Ground-state bootstrap of three planar rotors with gear-like coupling

The angles φⱼ have period 2π, and nⱼ = −i ∂/∂φⱼ has no cut-off. H = n₁² + n₂² + n₃² + V, with
  V = −3 cos(φ₁ + φ₂) − 3 cos(2φ₁ + φ₃) − 3 cos(2φ₂ + φ₃).
Bound the ground energy E₀ on both sides.

Bounds are rounded outwards (lower ones down, upper ones up). Gaps and growth factors come from the printed numbers.

The ground state is invariant under (φ₁, φ₂) → (φ₁ + π, φ₂ + π), (φ₁, φ₂, φ₃) → (−φ₁, −φ₂, −φ₃) and (φ₁, φ₂) → (φ₂, φ₁). For an angle θ, write i[H, θ] = 2κm with [θ, m] = i, and V′ = i[m, V]. The stationarity of m sin tθ is the recursion 2κt⟨m cos tθ m⟩ = ⟨V′ sin tθ⟩ − ½κt³⟨cos tθ⟩. For instance, at t = 1:
  θ = 2φ₁ + φ₃: κ = 5, m = 0.4n₁ + 0.2n₃, V′ = 1.2 sin(φ₁ + φ₂) + 3 sin(2φ₁ + φ₃) + 0.6 sin(2φ₂ + φ₃)
    ⟨m cos θ m⟩ = 0.15 − 0.25⟨cos(2φ₁ + φ₃)⟩ + 0.06⟨cos(φ₁ − φ₂ + φ₃)⟩ + 0.03⟨cos(2φ₁ − 2φ₂)⟩ − 0.06⟨cos(3φ₁ + φ₂ + φ₃)⟩ − 0.15⟨cos(4φ₁ + 2φ₃)⟩ − 0.03⟨cos(2φ₁ + 2φ₂ + 2φ₃)⟩
  θ = φ₁ + φ₂: κ = 2, m = 0.5n₁ + 0.5n₂, V′ = 3 sin(φ₁ + φ₂) + 3 sin(2φ₁ + φ₃) + 3 sin(2φ₂ + φ₃)
    ⟨m cos θ m⟩ = 0.375 − 0.25⟨cos(φ₁ + φ₂)⟩ + 0.375⟨cos(φ₁ − φ₂ + φ₃)⟩ + 0.375⟨cos(φ₁ − φ₂ − φ₃)⟩ − 0.375⟨cos(2φ₁ + 2φ₂)⟩ − 0.375⟨cos(3φ₁ + φ₂ + φ₃)⟩ − 0.375⟨cos(φ₁ + 3φ₂ + φ₃)⟩

For a real periodic F, H is the local energy ε = (H exp F)/exp F plus a positive form in the operators ∂ⱼ − ∂ⱼF. Take
  F = 0.36 cos(φ₁ + φ₂) + 0.35 cos(2φ₁ + φ₃) + 0.35 cos(2φ₂ + φ₃)
  ∂₁F = −0.36 sin(φ₁ + φ₂) − 0.7 sin(2φ₁ + φ₃)
  ∂₂F = −0.36 sin(φ₁ + φ₂) − 0.7 sin(2φ₂ + φ₃)
  ∂₃F = −0.35 sin(2φ₁ + φ₃) − 0.35 sin(2φ₂ + φ₃)
  ε = −0.7421 − 2.28 cos(φ₁ + φ₂) − 1.25 cos(2φ₁ + φ₃) − 0.252 cos(φ₁ − φ₂ + φ₃) − 0.252 cos(φ₁ − φ₂ − φ₃) − 1.25 cos(2φ₂ + φ₃) + 0.1296 cos(2φ₁ + 2φ₂) − 0.1225 cos(2φ₁ − 2φ₂) + 0.252 cos(3φ₁ + φ₂ + φ₃) + 0.252 cos(φ₁ + 3φ₂ + φ₃) + 0.30625 cos(4φ₁ + 2φ₃) + 0.1225 cos(2φ₁ + 2φ₂ + 2φ₃) + 0.30625 cos(4φ₂ + 2φ₃)
A sum of squares proves ε ≥ −5, so E₀ ≥ −5.

At level L, an operator O combines products of up to L of V's exponentials, and of up to L − 1 with one nⱼ. Every state has ⟨O†O⟩ ≥ 0, and the ground state is stationary and has ⟨O†[H, O]⟩ ≥ 0 too. The least and greatest ⟨H⟩ that they allow bound E₀, by exactly checked semidefinite duals. The gap is from the lower bound to the best trial energy, relative to the energy gained from V, −E₀ ≈ 3.22.

L | operators | lower, from ⟨O†O⟩ alone | lower | upper | gap | seconds
1 | 10 | −4.12 | −3.78 | none | 0.17 | 0.1
2 | 46 | −3.33 | −3.249 | 0.42 | 0.0089 | 0.8
3 | 138 | −3.242 | −3.22113 | −2.28 | 2.0×10⁻⁴ | 32

Trial states give E₀ ≤ −2.71 (a product state) and E₀ ≤ −3.22047 (all |nⱼ| ≤ 9). With constraints left out at level 2:

restriction | lower | distance from the best trial energy grows by
no exponential multiplies an nⱼ | −3.38 | ×5.6
only multiples of one term's angle | −3.275 | ×1.9
⟨O†[H, O]⟩ ≥ 0 only at level 1, stationarity kept | −3.317 | ×3.4
no new operator uses 2φ₁ + φ₃ or 2φ₂ + φ₃ | −3.64 | ×15
no new operator uses φ₁ + φ₂ | −3.39 | ×5.9

The constraints bound other means too. The last two columns are uncertified.

mean of | certified at level 2, with ⟨H⟩ ≤ the trial energy | an optimum of ⟨O†O⟩ ≥ 0 at level 1 | product state
cos(φ₁ + φ₂) | [0.717, 0.758] | 0.75 | 0.78
cos(2φ₁ + φ₃) | [0.496, 0.559] | 0.58 | 0.50
n₁² | [0.81, 0.97] | 0.65 | 1.00
n₁n₂ | [0.124, 0.215] | 0.11 | 0 within 10⁻⁴
n₃² | [0.32, 0.49] | 0.34 | 0.61

Second-order perturbation theory gives −4.050, which is provably too low. The harmonic approximation min V + ½Σω, with min V ≈ −9 and ω ≈ 1.79, 4.90, 6.69, gives −2.31, which is provably too high.